Ground-state bootstrap of a soft mode with two components

On the whole of ℝ², with ħ = 1, H = ½(p_x² + p_y²) + V and
  V = −0.5(x² + y²) + 0.5(x² + y²)² + x²y² + 0.5(x³ − 3xy²).
Bound the ground energy E₀ on both sides.

Bounds, including derived ones, are rounded outwards (lower ones down, upper ones up). Widths, growth factors and percentages come from the printed numbers, and keep two significant digits.

Expanded, V = 0.5x⁴ + 2x²y² + 0.5y⁴ + 0.5x³ − 1.5xy² − 0.5x² − 0.5y². The ground state is invariant under y → −y. The partial derivatives of V are
  V_x = 2x³ + 4xy² + 1.5x² − 1.5y² − x
  V_y = 4x²y + 2y³ − 3xy − y
Stationarity, ⟨[H, O]⟩ = 0, gives
  O = xp_x: ⟨p_x²⟩ = 2⟨x⁴⟩ + 4⟨x²y²⟩ + 1.5⟨x³⟩ − 1.5⟨xy²⟩ − ⟨x²⟩
  O = yp_y: ⟨p_y²⟩ = 4⟨x²y²⟩ + 2⟨y⁴⟩ − 3⟨xy²⟩ − ⟨y²⟩
  O = p_x: 2⟨x³⟩ + 4⟨xy²⟩ + 1.5⟨x²⟩ − 1.5⟨y²⟩ − ⟨x⟩ = 0
So E₀ = ⟨ε⟩, with ε = 1.5x⁴ + 6x²y² + 1.5y⁴ + 1.25x³ − 3.75xy² − x² − y².

Every state has ⟨O†O⟩ ≥ 0, and the ground state also has ⟨O†[H, O]⟩ ≥ 0, as O cannot lower its energy. For O = ∂_x + W, with a polynomial W, these are ⟨P⟩ ≥ 0 and ⟨N⟩ ≥ 0, where
  P = xV_x + W² − W_x, N = ½V_xx − 2WV_x + 0.5|∇W|², and likewise in the other variables.

From below:
  O = ∂_x − 0.2 + x + 0.4x²: P₁ = 2.16x⁴ + 4x²y² + 2.3x³ − 1.5xy² − 0.16x² − 1.2x − 0.96
  O = ∂_y + y − 1.4xy: P₂ = 5.96x²y² + 2y⁴ − 5.8xy² + 1.4x − 1
  ε − 0.5P₁ − 0.5P₂ = 0.42x⁴ + 1.02x²y² + 0.5y⁴ + 0.1x³ − 0.1xy² − 0.92x² − y² − 0.1x + 0.98
This equals 0.4 + Σ vᵀGv, where the positive pivots of G's Gaussian elimination show that it is a sum of squares:
  v = (y², x², x, 1), G = [0.5, 0.425, 0.03, −0.5215; 0.425, 0.42, 0.05, −0.47; 0.03, 0.05, 0.02, −0.05; −0.5215, −0.47, −0.05, 0.58], pivots ≈ 0.50, 0.059, 0.0080, 0.017
  v = (xy, y), G = [0.17, −0.08; −0.08, 0.043], pivots ≈ 0.17, 0.0054
Hence E₀ ≥ 0.4.

From above:
  O = ∂_x + 2.6x: N₃ = −10.4x⁴ − 20.8x²y² − 7.8x³ + 7.8xy² + 8.2x² + 2y² + 1.5x + 2.88
  O = ∂_y + 2.8y: N₄ = −22.4x²y² − 11.2y⁴ + 16.8xy² + 2x² + 8.6y² − 1.5x + 3.42
  −ε − 0.165N₃ − 0.15N₄ − 0.012V_x = 0.216x⁴ + 0.792x²y² + 0.18y⁴ + 0.013x³ − 0.105xy² − 0.671x² − 0.602y² − 0.0105x − 0.9882
This equals −1.54 + Σ vᵀGv:
  v = (y², x², x, 1), G = [0.18, 0.1935, 0.0027, −0.3077; 0.1935, 0.216, 0.0065, −0.338; 0.0027, 0.0065, 0.005, −0.00525; −0.3077, −0.338, −0.00525, 0.5518], pivots ≈ 0.18, 0.0080, 0.0033, 0.017
  v = (xy, y), G = [0.405, −0.0552; −0.0552, 0.0134], pivots ≈ 0.41, 0.0059
Hence E₀ ≤ 1.54.

Give weight 1 to x and y and weight 2 to each momentum. Both conditions, for all O up to a total weight, and stationarity, for products of two such O, form a semidefinite program in the moments. Its least and greatest ⟨H⟩ bound E₀, and its duals are checked exactly. The width between the bounds is relative to the zero-point energy, E₀ − min V ≈ 1.44.

constraints | free moments | lower | upper | width | seconds
⟨V⟩ with position moments only | 8 | −0.5484 | none | — | 0.01
weight 2, without ⟨O†[H, O]⟩ ≥ 0 | 7 | 0.46 | none | — | 0.01
weight 2 (8 operators) | 10 | 0.46 | 1.50 | 0.72 | 0.02
weight 3 (16 operators) | 20 | 0.877 | 1.03 | 0.11 | 0.05
weight 4 (30 operators) | 30 | 0.89353 | 0.8982 | 0.0032 | 0.1
weight 5 (50 operators) | 48 | 0.89367675 | 0.893693 | 1.1×10⁻⁵ | 0.5
weight 6 (80 operators) | 65 | 0.89367741 | 0.89367752 | 7.6×10⁻⁸ | 2

Trial states give E₀ ≤ 0.948 (Hartree product) and E₀ ≤ 0.89367743 (44 oscillator states a variable). The bootstrap's upper bound passes the first at weight 4.

With constraints left out at weight 4, each bound's distance from the opposite end of the best interval, [0.89367741, 0.89367743], grows by the factor in brackets:

restriction | lower | upper
no product of two momenta | 0.8926 (×7.3) | 0.8996 (×1.3)
⟨O†O⟩ only without momenta | 0.57 (×2200) | 1.14 (×54)
⟨O†[H, O]⟩ ≥ 0 only to weight 3, stationarity kept | 0.881 (×86) | 1.02 (×28)
⟨O†O⟩ only to weight 3 | 0.8881 (×38) | 0.967 (×16)
no O of weight 4 acts on x | 0.8864 (×49) | 0.974 (×18)

The same constraints bound other means. The further columns are uncertified.

mean of | certified at weight 4 | a loose optimum at weight 2, without ⟨O†[H, O]⟩ ≥ 0 | Hartree product state
x | [−0.0376, −0.0306] | −0.016 | 0.028
x² | [0.3780, 0.3835] | 0.52 | 0.34
y² | [0.3619, 0.3665] | 0.59 | 0.34
x²y² | [0.1139, 0.1155] | 0.068 | 0.12
x⁴ | [0.4083, 0.4149] | 0.55 | 0.32
p_x² | [0.7199, 0.7264] | 0.52 | 0.76

O = y + 0.23xy − 0.11x²y − 0.06y³ has zero mean, ⟨O[H, O]⟩ ≤ 0.4182 and ⟨O²⟩ ≥ 0.3143, so E₁ − E₀ ≤ 1.331 (diagonalization gives 1.246). A Gaussian with variances 0.33 and 0.33 gives E₀ ≤ 0.9721, above the best upper bound by 5.4% of the zero-point energy. The harmonic approximation min V + ½Σω, with min V ≈ −0.548 and ω ≈ 1.94, 2.84, gives 1.842, which is provably too high.